A moment hierarchy for spins 5/2 on a triangulated polyhedron with 10 vertices

All 10 sites have spin s = 5/2. H = Σ J Sᵢ·Sⱼ over 24 bonds:
J = 1 on the path 1–2–…–10, 1–3, 1–4, 2–4, 2–5, 2–9, 3–8, 3–9, 4–8, 5–7, 5–8, 5–9, 6–9, 6–10, 7–10, 8–10
It has 6.0×10⁷ states and 6 site symmetries. Enclose its ground-state energy E₀.

Bounds are rounded outwards (lower ones down, upper ones up). Gaps and percentages come from the printed bounds.

Luttinger–Tisza. As a matrix, J + diag(μ) ⪰ 0 for μ = 0.99 on {1}, 2.05 on {2,3,4}, 2.97 on {5,8,9} and 1.99 on {6,7,10}. Then H + ½Σ μSᵢ² is a sum of squares, and E₀ ≥ −½Σ μ s(s+1) = −½(0.99×8.75 + 3×2.05×8.75 + 3×2.97×8.75 + 3×1.99×8.75) ≥ −96.338. With s² instead, unentangled states have ⟨H⟩ ≥ −68.813.

Or split H into solvable pieces and their symmetry images, and add up the minima. S(A) sums the spins on the sites A:
  0.5 S(1,2,3,4)² ≥ 0
  0.5 S(2,5,9)² ≥ 0.5×(1/2)×(3/2) = 0.375; likewise S(3,8,9)² and S(4,5,8)²
  0.5 S(5,6,7)² ≥ 0.5×(1/2)×(3/2) = 0.375; likewise S(6,9,10)² and S(7,8,10)²
Subtract the squares' s(s+1) terms, 11×8.75 = 96.25. So E₀ ≥ 3×0.375 + 3×0.375 − 96.25 = −94. Luttinger–Tisza's optimum would make 0.5 S(5,6,7)² ≈ 0.00, below its minimum.

From above, couple spins of sizes a and b to c (a ⊗ b → c), step by step. In a coupled state Sᵢ acts as gᵢS(A) (projection theorem), with g = 1 at first. Joining A to B adds the energy K times the product S(A)·S(B), where K = Σ J gᵢgⱼ over the bonds between them:
  Align S(2,6,8) to 15/2: g = 1/3.
  Align S(3,5,10) to 15/2: g = 1/3.
  Align S(7,9) to 5: g = 1/2.
  S(2,6,8) with S(3,5,10), 15/2 ⊗ 15/2 → 7: product (56 − 63.75 − 63.75)/2 = −35.75, K = 7×1×(1/3)×(1/3) = 7/9, energy −1001/36; g scales by 1/2 and 1/2.
  S(2,3,5,6,8,10) with S(7,9), 7 ⊗ 5 → 2: product (6 − 56 − 30)/2 = −40, K = 10×1×(1/6)×(1/2) = 5/6, energy −100/3; g scales by (56 − 40)/6 = 8/3 and −5/3.
  S(2,3,5…10) with S₄, 2 ⊗ 5/2 → 3/2: product (3.75 − 6 − 8.75)/2 = −5.5, K = 4×1×(4/9) = 16/9, energy −88/9; g scales by (6 − 5.5)/3.75 = 2/15 and 13/15.
  S₁ with S(2…10), 5/2 ⊗ 3/2 → 1: product (2 − 8.75 − 3.75)/2 = −5.25, K = 2×1×(8/135) + 1×(13/15) = 133/135, energy −931/180.
So E₀ ≤ −1001/36 − 100/3 − 88/9 − 931/180 = −3424/45, with S = 1.

Matrix-product states of spin 0 keeping 10, 30, 100 and 300 multiplets (5 s) certify E₀ ≤ −77.323, −79.089, −79.300 and −79.301. From below, minimize ⟨H⟩ over moments that obey ⟨O†O⟩ ≥ 0 for O in a growing span of operators, and two commutator conditions that any ground state meets. Quadratics are Sᵢ·Sⱼ, Sᵢ×Sⱼ and the symmetric traceless tensors SᵢᵃSⱼᵇ (also with i = j). Gaps are relative to the best trial energy, −79.301:
  the identity and the 10 spins, which is Luttinger–Tisza with the best μ (12 moments, <0.1 s): E₀ ≥ −96.225, gap 21%
  + quadratics on the 24 bonds (150 moments, <0.1 s): E₀ ≥ −81.746, gap 3.1%
  + quadratics on 42 pairs within distance 2 (214 moments, 0.2 s): E₀ ≥ −80.567, gap 1.6%
  + quadratics on all 45 pairs (216 moments, 0.2 s): E₀ ≥ −80.523, gap 1.5%
  + ⟨[H, Sᵢ·Sⱼ×Sₖ]⟩ = 0 (216 moments, 0.1 s): E₀ ≥ −80.505, gap 1.5%
  + ⟨[O†, [H, O]]⟩ ≥ 0 (216 moments, 0.7 s): E₀ ≥ −80.363, gap 1.3%
  + Sᵢ(Sⱼ·Sₖ) and Sᵢ·Sⱼ×Sₖ on connected sites (1996 moments, 7 s): E₀ ≥ −79.684, gap 0.48%
So −7.9684 ≤ E₀/10 ≤ −7.9301. Entanglement gains at least −68.813 + 79.301 = 10.488, and the enclosure's width, 0.383, is 3.7% of that.

The quadratics gain 15.702 in reaching −80.523. That bound falls to −82.452 (12% of the gain lost) without Sᵢ·Sⱼ, falls to −93.698 (84% of the gain lost) without Sᵢ×Sⱼ and falls to −80.531 (under 1% of the gain lost) without the tensors.

Uncertified mean ⟨Sᵢ·Sⱼ⟩ in the last relaxation (trial state in brackets), for 30 of the 45 pairs:
  distance 1: −3.01 (−3.09) on 3 pairs like 1–2, −2.21 (−2.13) on 3 pairs like 2–3, −3.67 (−3.60) on 6 pairs like 2–5, −3.61 (−3.62) on 6 pairs like 5–6, −3.10 (−3.14) on 3 pairs like 5–8, −3.67 (−3.64) on 3 pairs like 6–7
  distance 2: 1.15 (1.00) on 3 pairs like 1–5
  distance 3: −0.71 (−0.82) on 3 pairs like 1–6
The pieces' gap of 19% arises as the trial state's unrounded correlations give 0.5 S(1,2,3,4)² ≈ 1.9 against 0, 0.5 S(2,5,9)² ≈ 2.8 against 0.375 and 0.5 S(5,6,7)² ≈ 2.3 against 0.375.

With ⟨H⟩ at most the trial energy, quadratics and commutators certify that in any ground state ⟨Sᵢ·Sⱼ⟩, averaged over the 3 pairs like 2–3, is in [−3.29, −0.84], out of [−8.75, 6.25]. Likewise S(S+1) ≤ 5.8, so the total spin is at most 1.